A rank-one comparison for the transverse-field Ising model on a graph of five sites and five bonds

Each site has a spin ½ with Pauli matrices X, Y, Z, and a string is a product of these. Enclose the lowest eigenvalue E₀ of
  (a) H = Z₁Z₂ + 2Z₂Z₃ + Z₂Z₄ + 2Z₃Z₄ + Z₄Z₅ − 4X₁ − 5X₂ − 4X₃ − 5X₄ − 4X₅
  (b) H = 2Z₁Z₂ + 2Z₂Z₃ + Z₂Z₄ + 2Z₃Z₄ + 2Z₄Z₅ − 4X₁ − 5X₂ − 5X₃ − 5X₄ − 4X₅
  (c) H = Z₁Z₂ + Z₂Z₃ + Z₂Z₄ + Z₃Z₄ + Z₄Z₅ − 2X₁ − 2X₂ − 2X₃ − 2X₄ − 2X₅

Bounds, including intermediate ones, are rounded outwards (lower ones down, upper ones up). Percentages come from the rounded numbers as printed.

(a) Write H = T + V, with T the field. Flipping all spins changes neither. In the Z basis and in binary order from all up, with the first spin kept up, V = 7, 5, −1, 1, −1, −3, −1, 1, −1, −3, −5, −3, −1, −3, 3, 5. Adding the two minima gives E₀ ≥ −22 − 5 = −27.

By Perron–Frobenius the ground state is even under that flip, and an even excitation of T's ground state φ reverses at least two X's. In the even sector, T's lowest level is −22 and its next is Δ = 2(4 + 4) = 16 higher, so there T ≥ −6 − 16|φ⟩⟨φ|. With D = V + 16.61, this gives H + 22.61 ≥ D − Δ|φ⟩⟨φ|. As D is positive, the right side is nonnegative just when ⟨φ|D⁻¹|φ⟩ ≤ 1/Δ, and φ weights all configurations equally. Counting equal values of V together, 16⟨φ|D⁻¹|φ⟩ is
  1/11.61 + 4/13.61 + 5/15.61 + 2/17.61 + 1/19.61 + 2/21.61 + 1/23.61 ≤ 0.9999 ≤ 16/16,
which proves E₀ ≥ −22.61.

For an upper bound, take these blocks side by side (unnormalized, with Z = 1 on ↑):
  |↑⟩ + |↓⟩ on site 1, with ⟨X₁⟩ = 1, ⟨Z₁⟩ = 0
  4|↑↑↑⟩ + 5|↑↑↓⟩ + 6|↑↓↑⟩ + 5|↑↓↓⟩ + 5|↓↑↑⟩ + 6|↓↑↓⟩ + 5|↓↓↑⟩ + 4|↓↓↓⟩ on sites 2, 3 and 4, with ⟨X₂⟩ = ⟨X₄⟩ = 50/51, ⟨Z₂⟩ = ⟨Z₄⟩ = 0, ⟨X₃⟩ = 49/51, ⟨Z₂Z₃⟩ = ⟨Z₃Z₄⟩ = −10/51, ⟨Z₂Z₄⟩ = 1/51
  |↑⟩ + |↓⟩ on site 5, with ⟨X₅⟩ = 1, ⟨Z₅⟩ = 0
A term's mean is the product of its parts' means in the blocks. This gives ⟨H⟩ = 2·(−10/51) + 1/51 + 2·(−10/51) − 4 − 5·(50/51) − 4·(49/51) − 5·(50/51) − 4 = −381/17 ≤ −22.4117.

Hence −22.61 ≤ E₀ ≤ −22.4117, a gap of 48% of the trial energy's depth below the lowest level of the field alone (at −22). Numerically (uncertified) E₀ ≈ −22.5426, so the upper bound has 66% of the slack.

(b) Now V = 9, 5, −1, 3, 1, −3, −1, 3, −1, −5, −7, −3, −1, −5, 1, 5. Adding the two minima gives E₀ ≥ −23 − 7 = −30.

In the even sector, T's lowest level is −23 and its next is Δ = 2(4 + 4) = 16 higher, so there T ≥ −7 − 16|φ⟩⟨φ|. With D = V + 17.01, this gives H + 24.01 ≥ D − Δ|φ⟩⟨φ|. Then 16⟨φ|D⁻¹|φ⟩ is
  1/10.01 + 2/12.01 + 2/14.01 + 4/16.01 + 2/18.01 + 2/20.01 + 2/22.01 + 1/26.01 ≤ 0.9994 ≤ 16/16,
which proves E₀ ≥ −24.01.

For an upper bound, start from the state with X₁ = X₂ = X₃ = X₄ = X₅ = 1. With c = cos θ and s = sin θ, U = exp(iθG/2) has U†PU = cP + i·sPG if P anticommutes with G. Apply U in turn for
  G = Z₄Y₅, c₁ = 40/41, s₁ = −9/41
  G = Y₁Z₂, c₂ = 40/41, s₂ = −9/41
  G = Z₂Y₃, c₃ = 40/41, s₃ = −9/41
  G = Y₃Z₄, c₄ = 40/41, s₄ = −9/41
Only products of the fixed strings have nonzero means in the starting state, so ⟨Z₁Z₂⟩ = s₂ = −9/41, ⟨Z₂Z₃⟩ = s₃c₄ = −360/1681, ⟨Z₂Z₄⟩ = 0, ⟨Z₃Z₄⟩ = c₃s₄ = −360/1681, ⟨Z₄Z₅⟩ = s₁ = −9/41, ⟨X₁⟩ = c₂ = 40/41, ⟨X₂⟩ = c₂c₃ = 1600/1681, ⟨X₃⟩ = c₃c₄ = 1600/1681, ⟨X₄⟩ = c₁c₄ = 1600/1681, ⟨X₅⟩ = c₁ = 40/41. This gives ⟨H⟩ = 2·(−9/41) + 2·(−360/1681) + 2·(−360/1681) + 2·(−9/41) − 4·(40/41) − 5·(1600/1681) − 5·(1600/1681) − 5·(1600/1681) − 4·(40/41) ≤ −23.8167.

Hence −24.01 ≤ E₀ ≤ −23.8167, a gap of 24% of the trial energy's depth below the lowest level of the field alone (at −23). Numerically E₀ ≈ −23.8414, so the lower bound has 87% of the slack.

(c) Now V = 5, 3, −1, 1, 1, −1, −1, 1, −1, −3, −3, −1, −1, −3, 1, 3. Adding the two minima gives E₀ ≥ −10 − 3 = −13.

In the even sector, T's lowest level is −10 and its next is Δ = 2(2 + 2) = 8 higher, so there T ≥ −2 − 8|φ⟩⟨φ|. With D = V + 8.56, this gives H + 10.56 ≥ D − Δ|φ⟩⟨φ|. Then 16⟨φ|D⁻¹|φ⟩ is
  3/5.56 + 6/7.56 + 4/9.56 + 2/11.56 + 1/13.56 ≤ 1.9984 ≤ 16/8,
which proves E₀ ≥ −10.56.

For an upper bound, start from the state with X₁ = X₂ = X₃ = X₄ = X₅ = 1. Apply U in turn for
  G = Z₄Y₅, c₁ = 24/25, s₁ = −7/25
  G = Y₃Z₄, c₂ = 24/25, s₂ = −7/25
  G = Y₁Z₂, c₃ = 24/25, s₃ = −7/25
  G = Z₂Y₃, c₄ = 24/25, s₄ = −7/25
Then ⟨Z₁Z₂⟩ = s₃ = −7/25, ⟨Z₂Z₃⟩ = c₂s₄ = −168/625, ⟨Z₂Z₄⟩ = 0, ⟨Z₃Z₄⟩ = s₂c₄ = −168/625, ⟨Z₄Z₅⟩ = s₁ = −7/25, ⟨X₁⟩ = c₃ = 24/25, ⟨X₂⟩ = c₃c₄ = 576/625, ⟨X₃⟩ = c₂c₄ = 576/625, ⟨X₄⟩ = c₁c₂ = 576/625, ⟨X₅⟩ = c₁ = 24/25. This gives ⟨H⟩ = −7/25 − 168/625 − 168/625 − 7/25 − 2·(24/25) − 2·(576/625) − 2·(576/625) − 2·(576/625) − 2·(24/25) = −10.4672.

Hence −10.56 ≤ E₀ ≤ −10.4672, a gap of 20% of the trial energy's depth below the lowest level of the field alone (at −10). Numerically E₀ ≈ −10.5461, so the upper bound has 85% of the slack.